Density-matrix bounds for the butatriene radical cation (H₂CCCCH₂⁺) as it twists about C1–C4, (5e, 6o)

The model geometry is D2, with these bond lengths in Å: C1–C2, C3–C4 1.33; C2–C3 1.27; C1–H1, C1–H2, C4–H3, C4–H4 1.09. Angles: C1–C2–C3 180°, C2–C3–C4 180°, H1–C1–C2 121°. Dihedrals: H1–C1–C4–H3 −141°, H2–C1–C4–H3 39°. From there the two halves turn rigidly about C1–C4, until the dihedral H1–C1–C4–H3 is θ = 180°, 160°, 140°, 125°, 110°, 100° and 90°. At each point H is the Coulomb Hamiltonian of 5 electrons in the 6 natural orbitals of a ²B₂ CASSCF/6-31G solution, with 11 inner orbitals (5 a, 4 b₁, 1 b₂, 1 b₃) kept full. This finite model is defined by its integrals in double precision, and its lower bounds say nothing about the continuum.

Orbitals at 140° (D2 labels; main atomic weights):
1 (b₂): π(C2–C3); C2/C3 2p 83%, C1/C4 2p 15%
2 (b₃): π(C–C); C2/C3 2p 74%, C1/C4 2p 26%
3 (b₂): nonbonding; C1/C4 2p 60%, C2/C3 2p 37%
4 (b₃): π*(C1–C2, C3–C4); C1/C4 2p 73%, C2/C3 2p 27%
5 (b₃): π*(C2–C3); C2/C3 2p 92%
6 (b₂): π*(C–C); C2/C3 2p 73%, C1/C4 2p 24%

E(θ) is H's lowest doublet eigenvalue, in millihartree (mEh) from −153.342 hartree. The correlation energy will mean its depth below Φ, the high-spin determinant of these orbitals with most weight in that state. How do the lower bounds hold up along this path, and what do they prove about its shape?

Energy bounds are rounded outwards (lower ones down, upper ones up). The gaps and percentages that follow come from the printed numbers.

⟨H⟩ is linear in the one- and two-electron density matrices (the moments), so its minimum under conditions that every state obeys is a lower bound, here certified in interval arithmetic. The minimizing moments are called the optimum. With annihilators a, occupations n = a†a and their total N, ⟨B†B⟩ ≥ 0 for any linear combination B of monomials aa (D), a†a† (Q) or a†a (G). For aaa (T1) or a†aa (T2), the three-electron terms cancel in ⟨B†B + BB†⟩ ≥ 0. With S_z = S = 1/2, the sum rules are ⟨X(N↑ − 3)⟩ = ⟨X(N↓ − 2)⟩ = ⟨XS₊⟩ = 0 for X = 1 or a†a.

Full CI gives the trial state Ψ (²B₂), which is numerically exact, so the gaps below are the lower bounds' own slack.
θ | natural occupations | weight of Φ | correlation energy | E ≤
180° | 1.93 1.90 1.01 0.07 0.07 0.02 | 0.89 | 91.7 | −85.683
160° | 1.92 1.90 1.00 0.08 0.07 0.03 | 0.89 | 90.8 | −88.293
140° | 1.91 1.91 1.00 0.09 0.06 0.04 | 0.89 | 89.5 | −89.701
125° | 1.91 1.91 0.99 0.10 0.05 0.04 | 0.89 | 89.5 | −86.812
110° | 1.91 1.90 0.99 0.11 0.05 0.04 | 0.88 | 90.3 | −79.927
100° | 1.90 1.90 0.99 0.12 0.05 0.04 | 0.88 | 91.4 | −73.087
90° | 1.90 1.90 0.98 0.13 0.05 0.04 | 0.87 | 93.0 | −64.506

Lower bounds, with each gap as a share of the correlation energy:
θ | DQ | DQG | DQG+T1 | DQG+T1+T2
180° | −402 (345%) | −93.97 (9.0%) | −89.33 (4.0%) | −86.531 (0.92%)
160° | −402 (345%) | −97.05 (9.6%) | −92.08 (4.2%) | −89.103 (0.89%)
140° | −402 (349%) | −98.67 (10%) | −93.65 (4.4%) | −90.456 (0.84%)
125° | −403 (353%) | −96.06 (10%) | −90.95 (4.6%) | −87.578 (0.86%)
110° | −402 (357%) | −89.86 (11%) | −84.40 (5.0%) | −80.739 (0.90%)
100° | −402 (360%) | −83.96 (12%) | −77.94 (5.3%) | −73.962 (0.96%)
90° | −402 (363%) | −77.51 (14%) | −70.21 (6.1%) | −65.531 (1.1%)
mean seconds | 0.2 | 0.3 | 0.6 | 3.6

Next is the DQG optimum, uncertified. An eigenvalue is the least value of a condition's mean square over B with coefficients of norm 1 (– if above −10⁻⁵). At 90° another doublet is so close that the optimum may resemble a mixture of states.
θ | DQG gap | largest difference from Ψ's occupations | T1 eigenvalue | T2 eigenvalue | gap closed by T1
180° | 8.287 | 0.060 | −0.014 | −0.019 | 56%
160° | 8.757 | 0.047 | −0.014 | −0.020 | 57%
140° | 8.969 | 0.035 | −0.015 | −0.022 | 56%
125° | 9.248 | 0.031 | −0.015 | −0.022 | 55%
110° | 9.933 | 0.037 | −0.016 | −0.022 | 55%
100° | 10.873 | 0.064 | −0.018 | −0.022 | 55%
90° | 13.004 | 0.16 | −0.022 | −0.024 | 56%

At 140°, Ψ has the leading weights |221000⟩ 0.889, |211100⟩ 0.019, |021020⟩ 0.013 (digits are occupations of that point's natural orbitals, in order). The DQG optimum violates T1, for example on orbitals 1 [π(C2–C3)], 2 [π(C–C)], 3 [nonbonding], 5 [π*(C2–C3)] and 6 [π*(C–C)]. Take B₁ = a₅↑a₃↑a₂↑ and B₂ = a₆↑a₃↑a₁↑ (braces are anticommutators).
rounded mean of | Ψ | DQG
{B₁†, B₁} = n₂↑n₃↑n₅↑ + (1−n₂↑)(1−n₃↑)(1−n₅↑) = 1 − n₂↑ − n₃↑ − n₅↑ + n₂↑n₃↑ + n₂↑n₅↑ + n₃↑n₅↑ | 0.020 | 0.023
{B₂†, B₂} = n₁↑n₃↑n₆↑ + (1−n₁↑)(1−n₃↑)(1−n₆↑) | 0.007 | 0.000
{B₁†, B₂} = [n₃↑ + (1−n₃↑)]a†₂↑a†₅↑a₆↑a₁↑ = a†₂↑a†₅↑a₆↑a₁↑ | −0.009 | −0.016
In the last column B₂ has a mean square of about zero, which by Cauchy–Schwarz leaves no room for such a cross term. For B = B₁ + 2B₂, ⟨B†B + BB†⟩ = 0.023 + 4×0.000 − 4×0.016 = −0.041, against 0.012 in Ψ. Alone, this 2×2 block gives E ≥ −98.54, closing 1.4% of the gap.

That optimum also violates T2, for example on orbitals 1 [π(C2–C3)], 2 [π(C–C)], 4 [π*(C1–C2, C3–C4)], 5 [π*(C2–C3)] and 6 [π*(C–C)]. Take B₁ = a†₅↑a₆↑a₄↑ and B₂ = a†₁↑a₄↑a₂↑.
rounded mean of | Ψ | DQG
{B₁†, B₁} = n₄↑(1−n₅↑)n₆↑ + (1−n₄↑)n₅↑(1−n₆↑) = n₅↑ − n₄↑n₅↑ + n₄↑n₆↑ − n₅↑n₆↑ | 0.0288 | 0.0300
{B₂†, B₂} = (1−n₁↑)n₂↑n₄↑ + n₁↑(1−n₂↑)(1−n₄↑) | 0.0166 | 0.0042
{B₁†, B₂} = −[n₄↑ + (1−n₄↑)]a†₁↑a†₆↑a₅↑a₂↑ = −a†₁↑a†₆↑a₅↑a₂↑ | 0.0091 | 0.0156
In the last column the cross term's size exceeds the Cauchy–Schwarz limit √(0.0300×0.0042) = 0.0112. For B = B₁ − 2B₂, ⟨B†B + BB†⟩ = 0.0300 + 4×0.0042 − 4×0.0156 = −0.0156, against 0.0588 in Ψ. Alone, this 2×2 block gives E ≥ −98.65, closing 0.2% of the gap.

At 90°, where the DQG gap is largest in mEh, Ψ has the leading weights |221000⟩ 0.871, |211100⟩ 0.019, |120200⟩ 0.015. The DQG optimum violates T1, for example on orbitals 1 [π(C2–C3)], 2 [π(C–C)], 3, 4 [nonbonding] and 6 [π*(C2–C3)]. Take B₁ = a₆↑a₃↑a₁↑ and B₂ = a₆↑a₄↑a₂↑.
rounded mean of | Ψ | DQG
{B₁†, B₁} = n₁↑n₃↑n₆↑ + (1−n₁↑)(1−n₃↑)(1−n₆↑) = 1 − n₁↑ − n₃↑ − n₆↑ + n₁↑n₃↑ + n₁↑n₆↑ + n₃↑n₆↑ | 0.008 | 0.003
{B₂†, B₂} = n₂↑n₄↑n₆↑ + (1−n₂↑)(1−n₄↑)(1−n₆↑) | 0.001 | 0.000
{B₁†, B₂} = [n₆↑ + (1−n₆↑)]a†₁↑a†₃↑a₄↑a₂↑ = a†₁↑a†₃↑a₄↑a₂↑ | −0.001 | −0.008
In the last column B₂ has a mean square of about zero, which by Cauchy–Schwarz leaves no room for such a cross term. For B = B₁ + B₂, ⟨B†B + BB†⟩ = 0.003 + 0.000 − 2×0.008 = −0.013, against 0.007 in Ψ. Alone, this 2×2 block gives E ≥ −77.44, closing 0.5% of the gap.

That optimum also violates T2, for example on orbitals 1 [π(C2–C3)], 2 [π(C–C)] and 3 [nonbonding]. Take B₁ = a†₃↑a₂↓a₁↓ and B₂ = a†₁↑a₂↓a₁↓.
rounded mean of | Ψ | DQG
{B₁†, B₁} = n₁↓n₂↓(1−n₃↑) + (1−n₁↓)(1−n₂↓)n₃↑ = n₃↑ + n₁↓n₂↓ − n₁↓n₃↑ − n₂↓n₃↑ | 0.008 | 0.148
{B₂†, B₂} = (1−n₁↑)n₁↓n₂↓ + n₁↑(1−n₁↓)(1−n₂↓) | 0.009 | 0.000
{B₁†, B₂} = −[n₁↓n₂↓ − (1−n₁↓)(1−n₂↓)]a†₁↑a₃↑ = (1 − n₁↓ − n₂↓)a†₁↑a₃↑ | −0.001 | −0.025
In the last column B₂ has a mean square of about zero, which by Cauchy–Schwarz leaves no room for such a cross term. For B = B₁ + 4B₂, ⟨B†B + BB†⟩ = 0.148 + 16×0.000 − 8×0.025 = −0.052, against 0.144 in Ψ. Alone, this 2×2 block gives E ≥ −77.49, closing 0.2% of the gap.

One point's lower bound and another's upper bound enclose E(90°) − E(140°), which the trial energies put at 25.195.
conditions | at least | at most | width over that
DQG | −77.51 − (−89.701) = 12.191 | −64.506 − (−98.67) = 34.164 | 87%
DQG+T1 | −70.21 − (−89.701) = 19.491 | −64.506 − (−93.65) = 29.144 | 38%
DQG+T1+T2 | −65.531 − (−89.701) = 24.17 | −64.506 − (−90.456) = 25.95 | 7.1%
DQG+T1+T2 proves that 140° is the lowest of these points in this orbital space, whereas DQG+T1 cannot rule out 160° or 125°.